The low levels of LiH₈¹⁰⁺ as a centred square antiprism

Nucleus 1 (charge 3) is at (0,0,0); nuclei 2–5 (charge 1) are at height z = 2.4, 1.4 from the z axis, at azimuths 0°, 90°, 180° and 270°; nuclei 6–9 (charge 1) are at height z = −2.4, 1.4 from the z axis, at azimuths 45°, 135°, 225° and 315°. They are held fixed. An electron in ℝ³, at distances r₁, …, r₉ from them, has H = −½Δ − 3/r₁ − 1/r₂ − … − 1/r₉ in atomic units. Which levels lie below −3.125, and in what order?

Bounds are rounded outwards (lower ones down, upper ones up). Gaps come from the printed bounds, as does the estimate's percentage error, which is rounded down.

The point group D₄d makes the sites within {2–9} equivalent. Its 7 symmetry sectors are named here by a function that belongs to each, about the centroid, (s) being the invariant one and φ the azimuth; (x,y), (xy) and (xz) are 2-fold. The second level of (s) is called 2(s). One s orbital on each of the 9 sites spans 2×(s), (x,y), (z), (xy) and (xz), and the 27 p orbitals span 2×(s), 4×(x,y), 3×(z), 3×(xy), 3×(xz), (sin 4φ) and (z sin 4φ).

Charge 3 alone has shells at −9/2, −9/8 and −1/2, and the others add −2.88 at its site. First-order perturbation theory within each shell is uncertified, and its states needn't resemble the true ones. Matched to each sector's levels by rank, it puts 1(s) near −7.379, 1(z) near −4.233, 2(s) near −3.937, 1(x,y) near −3.840, 3(s) near −3.101, 1(xz) near −2.934, 2(z) near −2.706 and 2(x,y) near −2.378.

By Birman–Schwinger, the levels below −(2.5)²/2 are as many as the eigenvalues above 2.5 of Σ ZᵢPᵢₙ/n, where Zᵢ is site i's charge and Pᵢₙ projects on its shell n of Sturmians (hydrogen orbitals with exponent 2.5) in the inner product of −½Δ + 3.125. Past shell N, replacing 1/n by 0 can only lower that count, and by 1/(N+1) only raise it. The larger count is finite once 11/(N+1) < 2.5, from N = 4 on. Interval arithmetic gives these numbers of levels in each sector, and of states in all:
N | (s) | (x,y) | (z) | (xz) | others | states | time
2 | ≥1 | ≥0 | ≥0 | ≥0 | ≥0 | ≥1 | 20 ms
3 | ≥1 | ≥0 | ≥0 | ≥0 | ≥0 | ≥1 | 20 ms
4 | 1–7 | 0–6 | 1–5 | 0–5 | 0–4 | 2–42 | 60 ms
6 | 2–3 | 1–2 | 1–2 | 0–1 | 0–1 | 5–13 | 0.1 s
8 | 3 | 1–2 | 2 | 1 | 0 | 9–11 | 0.3 s
12 | 3 | 2 | 2 | 1 | 0 | 11 | 2.5 s
So exactly 11 states, not counting spin, lie below −3.125.

Moving the exponent from 2.5 until a count changes encloses each level E.
level | N=4 (0.3 s) | N=8 (0.8 s) | N=13 (6.4 s) | functions | last gap/(−E)
1(s) | [−10.6, −4.8] | [−7.95, −6.73] | [−7.53, −7.18] | 533 | 5%
2(s) | [−5.16, −3.10] | [−4.37, −4.02] | [−4.283, −4.228] | 533 | 1%
3(s) | [−4.81, −2.15] | [−3.71, −3.16] | [−3.53, −3.41] | 533 | 4%
1(x,y) | [−4.87, −2.65] | [−3.96, −3.83] | [−3.933, −3.919] | 921 | 0.4%
2(x,y) | [−4.67, −1.74] | [−3.40, −2.92] | [−3.313, −3.277] | 921 | 1%
1(z) | [−5.13, −3.23] | [−4.39, −4.25] | [−4.365, −4.353] | 529 | 0.3%
2(z) | [−4.79, −1.97] | [−3.58, −3.13] | [−3.520, −3.494] | 529 | 0.7%
1(xz) | [−4.69, −2.32] | [−3.63, −3.33] | [−3.571, −3.548] | 920 | 0.6%
Of 23 pairs of levels in different sectors, these columns order 3, 16 and 22. N = 13 proves 1(s) < 1(z) < 2(s) < 1(x,y) < 1(xz) < (3(s), 2(z), overlapping) < 2(x,y).

The counts are also what Lehmann's method needs. If (H−λ)(H+3.125) is negative on the span of m independent trial functions of a sector, the top m of its counted levels lie above λ. With Ritz's upper bounds, even-tempered s, p, d and f Gaussians of that symmetry give
1(s) in [−7.379911, −7.379827], 2(s) in [−4.25829, −4.25807] and 3(s) in [−3.46925, −3.46837] (150 functions, 44 s);
1(z) in [−4.361317, −4.361251] and 2(z) in [−3.51046, −3.51018] (126 functions, 45 s).
Taking the better of each pair of bounds, 1(s) < 1(z) < 2(s) < 1(x,y) < 1(xz) < 2(z) < 3(s) < 2(x,y).

The first excitation, to 1(z), costs between 3.01 and 3.02. The first-order estimate wrongly puts 3(s) below 1(xz) and 3(s) below 2(z). The estimate −2.378 for 2(x,y) is at least 27% too high.

With all lengths times 0.5, N = 13 gives 1(s) in [−10.312, −10.233], 1(z) in [−7.4127, −7.4055], 2(s) in [−6.785, −6.744], 1(x,y) in [−6.2203, −6.2154], 1(xz) in [−5.330, −5.318], 2(z) in [−4.5268, −4.5208], 3(s) in [−4.847, −4.821] and 2(x,y) in [−4.140, −4.125]. So on the way 2(z) crosses 3(s).